Thermal magnetization of the spin-½ transverse-field Ising ferromagnet on the edge-decorated honeycomb lattice at T = 4

The infinite edge-decorated honeycomb lattice has sites A to E in each cell (x,y). The bonds are A–B, A–C, A–E(0,−1), B–D(−1,0), C–D, D–E and their translates, where a bare letter means cell 0. Each site has Pauli matrices X, Y, Z, and H is the sum of −XᵢXⱼ over bonds and −Zᵢ over sites. Bound ⟨Z₁⟩, where spin 1 is on A, in any equilibrium state at temperature T = 4 that has all of H's symmetries.

Bounds are rounded outwards (lower ones down, upper ones up), unless marked "about". Gaps come from the printed numbers.

In equilibrium no local operator a can lower the free energy, which gives the energy–entropy balance ⟨a†[H,a]⟩/T ≥ ⟨a†a⟩ ln(⟨a†a⟩/⟨aa†⟩). The right side is convex, and so at least its tangent (1 + t)⟨a†a⟩ − c⟨aa†⟩ whenever c ≥ eᵗ.

Number the nearby sites 2 = B, 3 = C, 4 = E(0,−1), 5 = D(−1,0). Then [H, X₁] = −2iY₁ and [H, Z₁] = 2iY₁X₂ + 2iY₁X₃ + 2iY₁X₄, and so on. Symmetry, with complex conjugation, reduces the averages needed below to m₁ = ⟨Z₁⟩, m₂ = ⟨X₁X₂⟩, m₃ = ⟨Z₂⟩, m₄ = ⟨X₁X₅⟩, m₅ = ⟨Y₁Y₂⟩, m₆ = ⟨Z₁X₂X₃⟩ and m₇ = ⟨X₂X₃⟩. Each inequality is scaled to whole numbers.

For a lower bound:
a = X₁ + iY₁ has ⟨a†a⟩ = 2 − 2m₁, ⟨aa†⟩ = 2 + 2m₁ and ⟨a†[H,a]⟩ = −4 + 4m₁ + 6m₂, and with t = 0, c = 1 gives −2 + 10m₁ + 3m₂ ≥ 0.
a = Z₂ + iX₁Y₂ has ⟨a†a⟩ = 2 + 2m₂, ⟨aa†⟩ = 2 − 2m₂ and ⟨a†[H,a]⟩ = 4 + 2m₁ + 8m₂ + 2m₃ + 4m₄, and with t = 1, c = 11/4 gives 5 + m₁ − 15m₂ + m₃ + 2m₄ ≥ 0.
Added with weights 5, 1, these make −5 + 51m₁ + m₃ + 2m₄ ≥ 0. As no m exceeds 1 in size, m₁ ≥ 2/51, about 0.039.

For an upper bound:
a = X₁ − iY₁ has ⟨a†a⟩ = 2 + 2m₁, ⟨aa†⟩ = 2 − 2m₁ and ⟨a†[H,a]⟩ = 4 + 4m₁ + 6m₂, and with t = 1, c = 11/4 gives 5 − 17m₁ + 3m₂ ≥ 0.
a = X₁ − iY₁ − Z₁X₂ has ⟨a†a⟩ = 3 + 2m₁ + 2m₂, ⟨aa†⟩ = 3 − 2m₁ − 2m₂ and ⟨a†[H,a]⟩ = 8 + 6m₁ + 14m₂ + 2m₃ + 2m₅ + 4m₆ + 8m₇, and with t = 3/2, c = 9/2 gives 16 − 25m₁ − 21m₂ + m₃ + m₅ + 2m₆ + 4m₇ ≥ 0.
Added with weights 7, 1, these make 51 − 144m₁ + m₃ + m₅ + 2m₆ + 4m₇ ≥ 0. As no m exceeds 1 in size, m₁ ≤ 59/144, about 0.410.

Imposing this for every a on k connected sites, at 12 equally spaced t up to ±1.1, with stationarity and positive density matrices on k + 1 sites, is a semidefinite program. Gaps are relative to the last interval's midpoint, 0.234.
k | shapes of k sites | unknown averages | m₁ ≥ | m₁ ≤ | gap | time
1 | 2 | 5 | 0.109 | 0.400 | 124% | 0.08 s
2 | 1 | 21 | 0.161 | 0.306 | 62% | 0.09 s
3 | 2 | 71 | 0.187 | 0.280 | 40% | 1 s

At k = 3, the range is [−0.911, 0.911] without the balance inequalities, [0.187, 0.472] with only the negative t, [0.156, 0.280] with only the positive t, and [0.185, 0.282] with four t up to ±0.9. Leaving out stationarity gives [0.175, 0.291]. At other temperatures, with the t spaced to suit, it is [0.058, 0.066] at T = 16, [0.109, 0.137] at T = 8, [0.270, 0.510] at T = 2 and [0.310, 0.733] at T = 1.